Replacing the long-range repulsion in 1-vinylnaphthalene by a short-range lower bound

The molecule is C₁₂H₁₀, with the SMILES C=Cc1cccc2ccccc12. Its 12 carbons, numbered in that order, have one π orbital each, and the 13 bonds are 1–2–…–12, 3–12 and 7–12. The Hamiltonian is H = −Σ tᵢⱼhᵢⱼ + U Σ nᵢ↑nᵢ↓ + Σ Vᵢⱼ(nᵢ − 1)(nⱼ − 1), where hᵢⱼ = Σσ (c†ᵢσ cⱼσ + h.c.) hops along a bond. The hopping tᵢⱼ is 2.6 eV on 1–2, 2.2 eV on 2–3, and 2.4 eV on the other bonds, with U = 11.26 eV. The geometry is idealized as flat, with bonds of 1.4 Å, regular rings, radial bonds from the rings and 120° angles in the chains; 1–2–3–12 is trans. The last sum has each pair of atoms once. At r Å apart, Vᵢⱼ is Ohno's form U/√(1 + (Ur/14.4)²) rounded to 0.01 eV, which at the shortest distances gives 7.59 eV at 1.40 Å, 5.25 eV at 2.425 Å and 4.68 eV at 2.80 Å.

E₀ is the lowest energy of this finite Pariser–Parr–Pople model with 12 π electrons. How much of the repulsion can a short-range model keep, while staying below it as an operator?

Bounds are rounded outwards (lower ones down, upper ones up), and the uniform repulsion W is rounded down. Errors come from the printed numbers.

Up to one-body terms the repulsion is ½Σᵢⱼ Vᵢⱼnᵢnⱼ, with Vᵢᵢ = U. Some of its rows are:
atom 1: 11.26, 7.59, 5.25, 4.68, 3.28, 2.77, 2.87, 2.31, 2.20, 2.51, 3.28, 3.67
atom 2: 7.59, 11.26, 7.59, 5.25, 3.67, 3.28, 3.67, 2.87, 2.77, 3.28, 4.68, 5.25
atom 3: 5.25, 7.59, 11.26, 7.59, 5.25, 4.68, 5.25, 3.67, 3.28, 3.67, 5.25, 7.59
atom 4: 4.68, 5.25, 7.59, 11.26, 7.59, 5.25, 4.68, 3.28, 2.77, 2.87, 3.67, 5.25
atom 5: 3.28, 3.67, 5.25, 7.59, 11.26, 7.59, 5.25, 3.67, 2.87, 2.77, 3.28, 4.68
atom 6: 2.77, 3.28, 4.68, 5.25, 7.59, 11.26, 7.59, 5.25, 3.67, 3.28, 3.67, 5.25

Put xᵢ = nᵢ − 1, so that Σxᵢ = 0; all eigenvalues below are on such neutral vectors. If V − W is positive semidefinite on them, dropping ½x·(V − W)x can only lower the energy. This is Onsager's argument, and it leaves the repulsion W and a one-body potential. The simpler model's ground state, tried in the full H, also gives an upper bound. A uniform on-site W can be as large as V's least eigenvalue, 1.577 eV, whose charge pattern is (0.08, −0.19, 0.41, −0.25, 0.20, −0.24, 0.43, −0.22, 0.17, −0.18, 0.27, −0.51). With W = 1.57 eV, the dropped term's mean in H's numerical ground state is spread over V's eigenvectors as follows.

eigenvalue v | ⟨x²⟩ along it | ½(v − 1.57)⟨x²⟩
1.577 | 0.8772 | 0.003
2.112 | 0.7342 | 0.199
2.400 | 0.6261 | 0.260
2.921 | 0.5464 | 0.369
3.196 | 0.5458 | 0.444
3.835 | 0.5287 | 0.599
6.001 | 0.2655 | 0.588
7.725 | 0.2523 | 0.776
8.919 | 0.1965 | 0.722
14.228 | 0.1088 | 0.689
18.577 | 0.0679 | 0.577

A small semidefinite program then chooses, for each of three ranges, a W that is positive semidefinite on neutral vectors and makes that mean nearly least, and V − W ⪰ 0 is checked exactly after rounding. The longest-ranged W is not shown. The table has each entry where some W isn't 0.

atom or pair | V | W on-site | W up to one bond
1 | 11.26 | 4.78 | 6.55
2 | 11.26 | 1.02 | 4.90
3 | 11.26 | 1.08 | 3.65
4 | 11.26 | 1.86 | 4.07
5 | 11.26 | 1.65 | 5.68
6 | 11.26 | 3.03 | 4.69
7 | 11.26 | 0.01 | 2.84
8 | 11.26 | 3.09 | 4.30
9 | 11.26 | 1.46 | 5.26
10 | 11.26 | 2.06 | 4.24
11 | 11.26 | 1.94 | 4.13
12 | 11.26 | 1.36 | 3.54
1–2 | 7.59 | 0 | 2.35
2–3 | 7.59 | 0 | 1.22
3–4 | 7.59 | 0 | 0.93
3–12 | 7.59 | 0 | 1.00
4–5 | 7.59 | 0 | 1.65
5–6 | 7.59 | 0 | 2.08
6–7 | 7.59 | 0 | 0.86
7–8 | 7.59 | 0 | 0.66
7–12 | 7.59 | 0 | 0.95
8–9 | 7.59 | 0 | 1.81
9–10 | 7.59 | 0 | 1.48
10–11 | 7.59 | 0 | 1.25
11–12 | 7.59 | 0 | 0.95

Each interacting model's energy is certified by Barta's inequality in Lieb's cone of spin-reflection-positive states, in about 5.6 s. The best determinant found gives −26.664 eV, which is 1.714 eV above the last row's upper bound. Errors are measured from that bound, as shares of this correlation energy.

W | largest eigenvalue of V − W | dropped term's mean in H's state | Σ⟨nᵢ↑nᵢ↓⟩ in the simpler model | E₀ ≥ | E₀ ≤ | lower bound's error
none (Hartree) | 18.58 | 8.954 | 3.00 | −38.914 | −26.581 | 615%
uniform on-site | 17.01 | 5.226 | 2.73 | −34.418 | −27.354 | 352%
on-site | 16.55 | 4.470 | 2.63 | −33.535 | −27.501 | 301%
up to one bond | 11.40 | 1.796 | 2.49 | −30.326 | −28.201 | 114%
up to two bonds | 9.11 | 0.859 | 2.43 | −29.293 | −28.315 | 53%
all of V | 0.00 | 0.000 | 2.37 | −28.379 | −28.378 | –

Cutting V off in the fluctuations x, while keeping the one-body potential, isn't safe. Taking U alone or U and the bonds' Vᵢⱼ as W leaves least eigenvalues of −9.68 and −11.70 eV in V − W, and gives energies of about −16.126 and −42.076 eV, the first of which is above E₀.